Cluster expansion of a lattice gas on the spinel cation lattice: how to share the energy among clusters

The infinite spinel cation lattice has sites (1,1,−3), (3,−1,−1) of type A and (0,0,0), (2,2,0), (2,0,2), (0,2,2) of type B, repeated with periods (4,4,0), (4,0,4) and (0,4,4), with metric R² = x² + y² + z². Each site has an occupation n = 0 or 1, and H = Σ V nᵢnⱼ + Σ W nᵢnⱼnₖ − Σ μ nᵢ, counting each pair once, with couplings labelled by symmetry class. W acts on every image of the equilateral triangle (0,0,0), (2,2,0), (2,0,2) (4/3 per site).

class | R² | example | pairs per site
1 | 8 | (0,0,0) to (2,2,0), B–B | 2
2 | 11 | (−3,1,1) to (0,0,0), A–B | 4

Bound the ground-state energy per site, E₀, for (V₁, V₂, W, μ) = (4, 1, 1, 2), (8, −5, 1, 2) and (4, 1, 1, 12).

With spatial averages θ = ⟨n⟩, P = ⟨nᵢnⱼ⟩ and T = ⟨nᵢnⱼnₖ⟩, the energy per site is E = 2V₁P₁ + 4V₂P₂ + (4/3)WT − (1/3)μθ_A − (2/3)μθ_B. If a cluster's energy ε averages to E over its symmetry images, then E₀ ≥ min ε. Equal shares divide each coefficient by the number of such terms in the cluster. Optimized shares, from a linear program, move weight between terms that are congruent under the lattice's symmetries. Consistent marginals also allow differences of congruent products that are not in H, which average to zero too. Every bound is checked exactly on all states. The clusters need not be nested, and a site's letter also stands for its value.

sites | cluster | terms in θ_A, θ_B, P₁, P₂, T | states up to symmetry
8 | a (3,−1,−1), b (−1,3,−1), c (0,0,0), d (2,2,0), e (2,0,2), f (0,2,2), g (−1,−1,3), k (3,3,3) | 4, 4, 6, 12, 4 | 35
9 | a (−3,−3,−3), b (0,−2,−2), c (−2,0,−2), d (−2,−2,0), e (0,0,0), f (2,2,0), g (2,0,2), k (0,2,2), l (3,3,3) | 2, 7, 12, 6, 8 | 92
10 | a (1,1,−3), b (0,−2,−2), c (−2,0,−2), d (−2,−2,0), e (0,0,0), f (2,2,0), g (1,−3,1), k (−3,1,1), l (2,0,2), m (0,2,2) | 3, 7, 12, 12, 8 | 240
13 | a (1,1,−3), b (0,−2,−2), c (−2,0,−2), d (3,−1,−1), e (−1,3,−1), f (−2,−2,0), g (0,0,0), k (2,2,0), l (1,−3,1), m (−3,1,1), o (2,0,2), p (0,2,2), r (−1,−1,3) | 6, 7, 12, 24, 8 | 860

The 8-site cluster can be checked by hand. The table below lists its states up to symmetry, with their sums of the terms in θ_A, θ_B, P₁, P₂, T, and their energies.
For (4, 1, 1, 2), equal shares for (θ_A, θ_B, P₁, P₂, T) are (−1/6, −1/3, 4/3, 1/3, 1/3), which gives ε₁ ≥ −2/3.
For (8, −5, 1, 2), equal shares are (−1/6, −1/3, 8/3, −5/3, 1/3), which gives ε₂ ≥ −26/3.
For (4, 1, 1, 12), equal shares are (−1, −2, 4/3, 1/3, 1/3), which gives ε₃ ≥ −5.

abcdefgk | sums of its terms | 6ε₁ | 6ε₂ | 3ε₃
00000000 | 0, 0, 0, 0, 0 | 0 | 0 | 0
00000001 | 1, 0, 0, 0, 0 | −1 | −1 | −3
00000011 | 2, 0, 0, 0, 0 | −2 | −2 | −6
00000100 | 0, 1, 0, 0, 0 | −2 | −2 | −6
00000101 | 1, 1, 0, 1, 0 | −1 | −13 | −8
00000111 | 2, 1, 0, 2, 0 | 0 | −24 | −10
00001100 | 0, 2, 1, 0, 0 | 4 | 12 | −8
00001101 | 1, 2, 1, 2, 0 | 7 | −9 | −9
00001111 | 2, 2, 1, 4, 0 | 10 | −30 | −10
00010010 | 1, 1, 0, 0, 0 | −3 | −3 | −9
00010011 | 2, 1, 0, 1, 0 | −2 | −14 | −11
00010110 | 1, 2, 1, 1, 0 | 5 | 1 | −10
00010111 | 2, 2, 1, 3, 0 | 8 | −20 | −11
00011100 | 0, 3, 3, 0, 1 | 20 | 44 | −5
00011101 | 1, 3, 3, 3, 1 | 25 | 13 | −5
00011110 | 1, 3, 3, 2, 1 | 23 | 23 | −6
00011111 | 2, 3, 3, 5, 1 | 28 | −8 | −6
00110011 | 2, 2, 1, 2, 0 | 6 | −10 | −12
00110111 | 2, 3, 3, 4, 1 | 26 | 2 | −7
00111100 | 0, 4, 6, 0, 4 | 48 | 96 | 4
00111101 | 1, 4, 6, 3, 4 | 53 | 65 | 4
00111111 | 2, 4, 6, 6, 4 | 58 | 34 | 4
01000011 | 3, 0, 0, 0, 0 | −3 | −3 | −9
01000111 | 3, 1, 0, 3, 0 | 1 | −35 | −12
01001011 | 3, 1, 0, 2, 0 | −1 | −25 | −13
01001111 | 3, 2, 1, 5, 0 | 11 | −41 | −12
01011011 | 3, 2, 1, 4, 0 | 9 | −31 | −13
01011111 | 3, 3, 3, 7, 1 | 31 | −29 | −7
01111011 | 3, 3, 3, 6, 1 | 29 | −19 | −8
01111111 | 3, 4, 6, 9, 4 | 63 | 3 | 4
11000011 | 4, 0, 0, 0, 0 | −4 | −4 | −12
11000111 | 4, 1, 0, 3, 0 | 0 | −36 | −15
11001111 | 4, 2, 1, 6, 0 | 12 | −52 | −14
11011111 | 4, 3, 3, 9, 1 | 34 | −50 | −8
11111111 | 4, 4, 6, 12, 4 | 68 | −28 | 4

For (4, 1, 1, 2), take particles on type A and vacancies on type B. Its moments (θ_A, θ_B, P₁, P₂, T) are (1, 0, 0, 0, 0), so E₀ ≤ −2/3. The table gives a lowest state of each cluster under equal shares, and its lower bounds. Gaps, in brackets, are relative to the ordering energy (a uniformly random configuration’s energy minus this one’s), 13/6 + 2/3 = 17/6. Consistent marginals gain nothing over optimized shares on these clusters. An entry “same” repeats the bound to its left.

sites | lowest state | equal | optimized
8 | 11000011 | −2/3 | same
9 | 100010001 | −6/7 (6.7%) | −2/3
10 | 1000001100 | −2/3 | same
13 | 1001100011001 | −2/3 | same

So E₀ = −2/3. On 9 sites equal shares pick 100010001, which, averaged over the cluster's symmetries, gives ⟨e⟩ = 1 but ⟨b⟩ = 0, although these are congruent.

For (8, −5, 1, 2), take vacancies only where z ≡ 2 mod 4 (6-site cell, space group Imma). Its moments are (1, 1/2, 1/6, 1/2, 0), so E₀ ≤ −26/3. Gaps, in brackets, are relative to the ordering energy, −11/6 + 26/3 = 41/6. Consistent marginals gain nothing over optimized shares on these clusters.

sites | lowest state | equal | optimized
8 | 11001111 | −26/3 | same
9 | 111101111 | −283/21 (70%) | −26/3
10 | 1111001111 | −397/42 (11%) | −26/3
13 | 1011110011111 | −184/21 (1.4%) | −26/3

So E₀ = −26/3.

For (4, 1, 1, 12), take particles only where x + y − z ≡ 3, 4, 5 mod 8 (6-site cell, space group R-3m). Its moments are (1, 1/4, 0, 1/4, 0), so E₀ ≤ −5. Gaps, in brackets, are relative to the ordering energy, −17/6 + 5 = 13/6. Consistent marginals gain nothing over optimized shares on these clusters.

sites | lowest state | equal | optimized
8 | 11000111 | −5 | same
9 | 100010001 | −36/7 (6.6%) | −5
10 | 1001001111 | −38/7 (20%) | −5
13 | 1001110011011 | −37/7 (13%) | −5

So E₀ = −5.

The linear programs for the two largest clusters took 0.1 s on 10 sites and 0.3 s on 13 sites.